Density-matrix bounds for H₂PC⁻ as the C–P bond stretches, (6e, 5o)

The model geometry is planar C2v, with these bond lengths in Å: C–P 1.63; each P–H 1.48. Angle: H1–P–H2 94°. From there C–P is set to r = 1.4, 1.63, 2, 2.4, 2.8 and 3.3 Å, the pieces moving rigidly. At each point H is the Coulomb Hamiltonian of 6 electrons in the 5 natural orbitals of a ¹A₁ CASSCF/cc-pVDZ solution, with 9 inner orbitals (5 a₁, 2 b₁, 2 b₂) kept full. This finite model is defined by its integrals in double precision, and its lower bounds say nothing about the continuum.

Orbitals at 1.63 Å (C2v labels; main atomic weights):
1 (b₂): in-plane π(C–P); C 2p 76%, P 3p 13%
2 (a₁): σ(C–P); P 3p 35%, C 2s 28%, C 2p 18%
3 (a₁): on C; C 2s 54%, C 2p 40%
4 (b₁): π*(C–P); C 2p 78%, P 3p 15%
5 (a₁): σ*(C–P); C 2p 36%, P 3s 28%

E(r) is H's lowest singlet eigenvalue, in millihartree (mEh) from −379.570 hartree. The correlation energy will mean its depth below the restricted Hartree–Fock solution of H that is reached from Φ, the closed-shell determinant of these orbitals with most weight in that state. How do the lower bounds hold up along this path, and do MP2 or coupled cluster fall below them?

Energy bounds are rounded outwards (lower ones down, upper ones up), and MP2, CCSD and CCSD(T) energies towards E. The bounds' gaps, and the percentages that follow, come from the printed numbers, and are rounded up where marked ≤.

⟨H⟩ is linear in the one- and two-electron density matrices (the moments), so its minimum under conditions that every state obeys is a lower bound, here certified in interval arithmetic. The minimizing moments are called the optimum. With annihilators a, occupations n = a†a and their total N, ⟨B†B⟩ ≥ 0 for any linear combination B of monomials aa (D), a†a† (Q) or a†a (G). For aaa (T1) or a†aa (T2), the three-electron terms cancel in ⟨B†B + BB†⟩ ≥ 0. The moments are spin-invariant, and obey the sum rules ⟨X(N − 6)⟩ = ⟨XS_z⟩ = 0 for X = 1 or a†a.

Full CI gives the trial state Ψ (¹A₁), which is numerically exact, so the gaps below are the lower bounds' own slack.
r | natural occupations | weight of Φ | correlation energy | E ≤
1.4 Å | 2.00 1.99 1.97 0.03 0.01 | 0.98 | 21.6 | 40.223
1.63 Å | 2.00 1.99 1.96 0.04 0.02 | 0.97 | 26.4 | −26.590
2 Å | 1.99 1.99 1.94 0.04 0.04 | 0.96 | 34.3 | 2.036
2.4 Å | 1.99 1.94 1.94 0.08 0.04 | 0.94 | 36.2 | 38.543
2.8 Å | 2.00 1.96 1.53 0.47 0.04 | 0.75 | 39.5 | 54.805
3.3 Å | 2.00 1.96 1.21 0.79 0.04 | 0.59 | 44.0 | 63.208

Lower bounds, with each gap as a share of the correlation energy:
r | DQ | DQG | DQG+T1 | DQG+T1+T2
1.4 Å | 34.15 (28%) | 40.158 (0.30%) | 40.215 (0.037%) | 40.222 (≤ 0.0047%)
1.63 Å | −34.55 (30%) | −26.866 (1.0%) | −26.627 (0.14%) | −26.592 (≤ 0.0076%)
2 Å | −11.84 (40%) | 1.347 (2.0%) | 1.737 (0.87%) | 2.015 (0.061%)
2.4 Å | 21.71 (47%) | 37.768 (2.1%) | 38.014 (1.5%) | 38.453 (0.25%)
2.8 Å | 40.40 (36%) | 54.303 (1.3%) | 54.617 (0.48%) | 54.765 (0.10%)
3.3 Å | 49.89 (30%) | 63.131 (0.18%) | 63.174 (0.077%) | 63.202 (0.014%)
mean seconds | 0.02 | 0.04 | 0.06 | 0.1

Next is the DQG optimum, uncertified. An eigenvalue is the least value of a condition's mean square over B with coefficients of norm 1 (– if above −10⁻⁵). At 3.3 Å another singlet is so close that the optimum may resemble a mixture of states.
r | DQG gap | largest difference from Ψ's occupations | T1 eigenvalue | T2 eigenvalue | gap closed by T1
1.4 Å | 0.065 | 0.0001 | −0.00022 | −0.00027 | 88%
1.63 Å | 0.276 | 0.0008 | −0.0010 | −0.0012 | 87%
2 Å | 0.689 | 0.0036 | −0.0025 | −0.0039 | 57%
2.4 Å | 0.775 | 0.0097 | −0.0035 | −0.0042 | 32%
2.8 Å | 0.502 | 0.033 | −0.010 | −0.018 | 63%
3.3 Å | 0.077 | 0.034 | −0.0018 | −0.0040 | 56%

At 1.63 Å, Ψ has the leading weights |22200⟩ 0.973, |22020⟩ 0.017, |20202⟩ 0.0047 (digits are occupations of that point's natural orbitals, in order). The DQG optimum violates T2, for example on orbitals 2 [σ(C–P)], 3 [on C] and 4 [π*(C–P)]. Take B₁ = a†₂↓a₄↓a₃↑ and B₂ = a†₂↓a₄↓a₂↑ (braces are anticommutators).
rounded mean of | Ψ | DQG
{B₁†, B₁} = (1−n₂↓)n₃↑n₄↓ + n₂↓(1−n₃↑)(1−n₄↓) = n₂↓ − n₂↓n₃↑ − n₂↓n₄↓ + n₃↑n₄↓ | 0.0013 | 0.0013
{B₂†, B₂} = n₂↑(1−n₂↓)n₄↓ + (1−n₂↑)n₂↓(1−n₄↓) | 0.0014 | 0.0009
{B₁†, B₂} = [(1−n₂↓)n₄↓ − n₂↓(1−n₄↓)]a†₃↑a₂↑ = −(n₂↓ − n₄↓)a†₃↑a₂↑ | 0.0012 | 0.0016
In the last column the cross term's size exceeds the Cauchy–Schwarz limit √(0.0013×0.0009) = 0.0011. For B = B₁ − B₂, ⟨B†B + BB†⟩ = 0.0013 + 0.0009 − 2×0.0016 = −0.0010, against 0.0003 in Ψ. Alone, this 2×2 block gives E ≥ −26.814, closing 19% of the gap.

That optimum also violates T1, for example on orbitals 3 [on C], 4 [π*(C–P)] and 5 [σ*(C–P)]. Take B₁ = a₅↓a₅↑a₄↑ and B₂ = a₄↑a₃↓a₃↑.
rounded mean of | Ψ | DQG
{B₁†, B₁} = n₄↑n₅↑n₅↓ + (1−n₄↑)(1−n₅↑)(1−n₅↓) = 1 − n₄↑ − n₅↑ − n₅↓ + n₄↑n₅↑ + n₄↑n₅↓ + n₅↑n₅↓ | 0.97345 | 0.97493
{B₂†, B₂} = n₃↑n₃↓n₄↑ + (1−n₃↑)(1−n₃↓)(1−n₄↑) | 0.00153 | 0.00115
{B₁†, B₂} = [n₄↑ + (1−n₄↑)]a†₅↑a†₅↓a₃↓a₃↑ = a†₅↑a†₅↓a₃↓a₃↑ | −0.03441 | −0.03622
In the last column the cross term's size exceeds the Cauchy–Schwarz limit √(0.97493×0.00115) = 0.03348. For B = B₁ + 22B₂, ⟨B†B + BB†⟩ = 0.97493 + 484×0.00115 − 44×0.03622 = −0.06215, against 0.19993 in Ψ. Alone, this 2×2 block gives E ≥ −26.861, closing 1.8% of the gap.

At 2.4 Å, where the DQG gap is largest in mEh, Ψ has the leading weights |22200⟩ 0.941, |20220⟩ 0.023, |22020⟩ 0.014. The DQG optimum violates T1, for example on orbitals 2 [C 2p], 3 [on C], 4 [C 2pπ] and 5 [σ*(C–P)]. Take B₁ = a₄↑a₃↓a₃↑, B₂ = a₄↑a₂↓a₂↑ and B₃ = a₅↓a₄↑a₃↑.
rounded mean of | Ψ | DQG
{B₁†, B₁} = n₃↑n₃↓n₄↑ + (1−n₃↑)(1−n₃↓)(1−n₄↑) = 1 − n₃↑ − n₃↓ − n₄↑ + n₃↑n₃↓ + n₃↑n₄↑ + n₃↓n₄↑ | 0.03529 | 0.03993
{B₂†, B₂} = n₂↑n₂↓n₄↑ + (1−n₂↑)(1−n₂↓)(1−n₄↑) | 0.01906 | 0.01862
{B₃†, B₃} = n₃↑n₄↑n₅↓ + (1−n₃↑)(1−n₄↑)(1−n₅↓) | 0.00011 | 0.00035
{B₁†, B₂} = [n₄↑ + (1−n₄↑)]a†₃↑a†₃↓a₂↓a₂↑ = a†₃↑a†₃↓a₂↓a₂↑ | 0.02474 | 0.02661
{B₁†, B₃} = −[n₃↑n₄↑ − (1−n₃↑)(1−n₄↑)]a†₃↓a₅↓ = (1 − n₃↑ − n₄↑)a†₃↓a₅↓ | 0.00050 | 0.00325
{B₂†, B₃} = −[n₄↑ + (1−n₄↑)]a†₂↑a†₂↓a₅↓a₃↑ = −a†₂↑a†₂↓a₅↓a₃↑ | 0.00029 | 0.00087
For B = B₁ − B₂ − 2B₃, the last column gives ⟨B†B + BB†⟩ = 0.03993 + 0.01862 + 4×0.00035 − 2×0.02661 − 4×0.00325 + 4×0.00087 = −0.00279, against 0.00447 in Ψ. Alone, this 3×3 block gives E ≥ 37.795, closing 3.5% of the gap.

That optimum also violates T2, for example on orbitals 2 [C 2p], 3 [on C] and 4 [C 2pπ]. Take B₁ = a†₂↓a₄↑a₃↓ and B₂ = a†₃↑a₄↑a₂↑.
rounded mean of | Ψ | DQG
{B₁†, B₁} = (1−n₂↓)n₃↓n₄↑ + n₂↓(1−n₃↓)(1−n₄↑) = n₂↓ − n₂↓n₃↓ − n₂↓n₄↑ + n₃↓n₄↑ | 0.0356 | 0.0380
{B₂†, B₂} = n₂↑(1−n₃↑)n₄↑ + (1−n₂↑)n₃↑(1−n₄↑) | 0.0185 | 0.0177
{B₁†, B₂} = [n₄↑ + (1−n₄↑)]a†₃↑a†₃↓a₂↓a₂↑ = a†₃↑a†₃↓a₂↓a₂↑ | 0.0247 | 0.0266
In the last column the cross term's size exceeds the Cauchy–Schwarz limit √(0.0380×0.0177) = 0.0259. For B = 2B₁ − 3B₂, ⟨B†B + BB†⟩ = 4×0.0380 + 9×0.0177 − 12×0.0266 = −0.0079, against 0.0125 in Ψ. Alone, this 2×2 block gives E ≥ 37.774, closing 0.8% of the gap.

At 3.3 Å, Ψ has the leading weights |22200⟩ 0.591, |22020⟩ 0.387, |20202⟩ 0.012. The DQG optimum violates T2, for example on orbitals 3 [C 2p], 4 [C 2pπ] and 5 [C 2p]. Take B₁ = a†₄↓a₅↑a₃↑ and B₂ = a†₅↓a₄↑a₃↑.
rounded mean of | Ψ | DQG
{B₁†, B₁} = n₃↑(1−n₄↓)n₅↑ + (1−n₃↑)n₄↓(1−n₅↑) = n₄↓ − n₃↑n₄↓ + n₃↑n₅↑ − n₄↓n₅↑ | 0.3988 | 0.3712
{B₂†, B₂} = n₃↑n₄↑(1−n₅↓) + (1−n₃↑)(1−n₄↑)n₅↓ | 0.0010 | 0.0001
{B₁†, B₂} = −[n₃↑ + (1−n₃↑)]a†₅↑a†₅↓a₄↓a₄↑ = −a†₅↑a†₅↓a₄↓a₄↑ | −0.0164 | −0.0207
In the last column the cross term's size exceeds the Cauchy–Schwarz limit √(0.3712×0.0001) = 0.0061. For B = B₁ + 12B₂, ⟨B†B + BB†⟩ = 0.3712 + 144×0.0001 − 24×0.0207 = −0.1112, against 0.1492 in Ψ. Alone, this 2×2 block, the better of two tried, gives E ≥ 63.149, closing 23% of the gap.

MP2, CCSD (iterated from the CISD amplitudes) and CCSD(T) are floating-point values for the same H, on the restricted Hartree–Fock solution that Φ relaxes to.
r | HOMO–LUMO gap (hartree) | MP2 | CCSD | CCSD(T)
1.4 Å | 0.73 | 48.4 | 40.225 | 40.224
1.63 Å | 0.60 | −15.9 | −26.576 | −26.582
2 Å | 0.50 | 16.2 | 2.109 | 2.091
2.4 Å | 0.45 | 54.2 | 38.741 | 38.726
2.8 Å | 0.42 | 75.3 | 55.43 | 55.43
3.3 Å | 0.40 | 88.1 | 63.72 | 63.72
All the values shown lie above the upper bounds, and so above E.

One point's lower bound and another's upper bound enclose E(3.3 Å) − E(1.63 Å), which the trial energies put at 89.798.
conditions | at least | at most | width over that
DQG | 63.131 − (−26.590) = 89.721 | 63.208 − (−26.866) = 90.074 | 0.39%
DQG+T1 | 63.174 − (−26.590) = 89.764 | 63.208 − (−26.627) = 89.835 | 0.079%
DQG+T1+T2 | 63.202 − (−26.590) = 89.792 | 63.208 − (−26.592) = 89.8 | 0.0089%
DQ proves that 1.63 Å is the lowest of these points in this orbital space.